XY ring of four spins with a mode that stretches one bond and shortens another

With Pauli matrices X, Y, Z, and no cut-off on the quanta, whose energy is the unit,
H = h + a†a + gV(a + a†), g = 0.5,
h = −0.5(X₁X₂ + Y₁Y₂ + X₁X₄ + Y₁Y₄ + X₂X₃ + Y₂Y₃ + X₃X₄ + Y₃Y₄),
V = X₁X₄ + Y₁Y₄ − X₃X₄ − Y₃Y₄.
Enclose the lowest energy E.

Bounds, which may include a small safety margin, are rounded outwards (lower ones down, upper ones up). Gaps come from the printed numbers.

h has the lowest level −2.828. With |A|² = A†A, dropping |a + gV|² leaves h − 0.25V² ≥ −4.000, where
V² = 4 − 2(X₁X₃ + Y₁Y₃ + Z₁Z₄ + Z₃Z₄).
The bound ignores the commutators
C = [h, V] = −i(Z₁X₂Y₄ − Z₁Y₂X₄ − X₂Z₃Y₄ + Y₂Z₃X₄) + 2i(X₁Y₃Z₄ − Y₁X₃Z₄),
D = [V, C] = 2(X₁X₂ + Y₁Y₂ + X₂X₃ + Y₂Y₃) + 4(X₁X₄ + Y₁Y₄ + X₃X₄ + Y₃Y₄) − 2(X₁X₂Z₃Z₄ + Y₁Y₂Z₃Z₄ + Z₁X₂X₃Z₄ + Z₁Y₂Y₃Z₄),
C†C = 12 − 12Z₁Z₃ − 4Z₂Z₄ + 8(X₁X₂X₃X₄ + X₁Y₂X₃Y₄ + Y₁X₂Y₃X₄ + Y₁Y₂Y₃Y₄) + 4Z₁Z₂Z₃Z₄.

Eigenstates have ⟨[H, Va]⟩ = ⟨(C − V)a − gV²⟩ = 0. Adding cg times this and its adjoint turns the square into |a + g(1 − c)V − gcC|², and leaves h − g²[(1 + c²)V² − c(1 − c)D + c²C†C]. Its lowest level, a lower bound on E for any c, is at least −3.589 at c = 0.1, −3.472 at 0.15, −3.414 at 0.2, −3.418 at 0.25 and −3.621 at 0.3 (near the best of eleven values tried, 10 ms in all). For c = 0.2 the operator is
h − 0.26V² + 0.04D − 0.01C†C = −1.16 − 0.42(X₁X₂ + Y₁Y₂ + X₂X₃ + Y₂Y₃) + 0.52(X₁X₃ + Y₁Y₃ + Z₁Z₄ + Z₃Z₄) + 0.12Z₁Z₃ − 0.34(X₁X₄ + Y₁Y₄ + X₃X₄ + Y₃Y₄) + 0.04Z₂Z₄ − 0.08(X₁X₂X₃X₄ + X₁X₂Z₃Z₄ + X₁Y₂X₃Y₄ + Y₁X₂Y₃X₄ + Y₁Y₂Y₃Y₄ + Y₁Y₂Z₃Z₄ + Z₁X₂X₃Z₄ + Z₁Y₂Y₃Z₄) − 0.04Z₁Z₂Z₃Z₄.

The adiabatic bound works with the coordinate q = (a + a†)/2 instead. The zero-point energy of an oscillator of frequency κ gives a†a ≥ (1 − κ²)q² − (1 − κ)/2, and what is left can be minimized at each q. The lowest level of h + qV is concave in q, so it lies above its chords, and its slope is at most 2.9 in size. At q = 0, ±0.25, …, ±1.75 it is at least −2.829, −2.916, −3.163, −3.536, −4.001, −4.528, −5.1, −5.701. With κ = 0.2 the worst piece is −1.893 − 2.108q + 0.96q² − 0.4, at q ≈ 1.098, so E ≥ −3.451. A finer and wider grid gives −3.444 at κ = 0.2, and a coherent state at q = 1 gives E ≤ −2.999.

Ritz gives −3.083 with 1 quantum, −3.172 with 2, −3.2345 with 4 and −3.244431 with 8. From below, E ≥ x if every 16×16 pivot Fₙ = h + n − x − (n + 1)g²VFₙ₊₁⁻¹V is positive, where a completed square shows Fₙ ≥ n/2 for large n. With that and Ritz at 22 quanta, E is in [−3.2444671, −3.2444670] (50 ms). Relative to the shift from h's level (≈ 0.416) the gaps are 182% (square), 41% (commutator) and 48% (adiabatic).

uncertified means | h | V² | D | C†C
lowest level at c = 0 | −2.67 | 5.33 | 21.33 | 21.33
at c = 0.2 | −2.65 | 5.40 | 21.19 | 20.78
Ritz state, with ⟨a†a⟩ ≈ 0.49 | −2.31 | 5.29 | 18.51 | 31.47

As g varies, with the lower bounds on the left:
g | square | commutator (c) | adiabatic (κ) | E | coherent state
0.125 | −2.892 | −2.858 (0.2) | −2.854 (0.95) | [−2.846, −2.845] | −2.828
0.25 | −3.090 | −2.949 (0.2) | −2.928 (0.82) | [−2.900, −2.899] | −2.828
0.375 | −3.447 | −3.120 (0.2) | −3.079 (0.55) | [−3.011, −3.010] | −2.828
0.5 | −4.000 | −3.414 (0.2) | −3.444 (0.2) | [−3.245, −3.244] | −2.999
0.75 | −5.865 | −5.138 (0.1) | −5.430 (0.05) | [−4.973, −4.972] | −4.944
1 | −8.899 | −8.394 (0.05) | −8.745 (0.05) | [−8.259, −8.258] | −8.248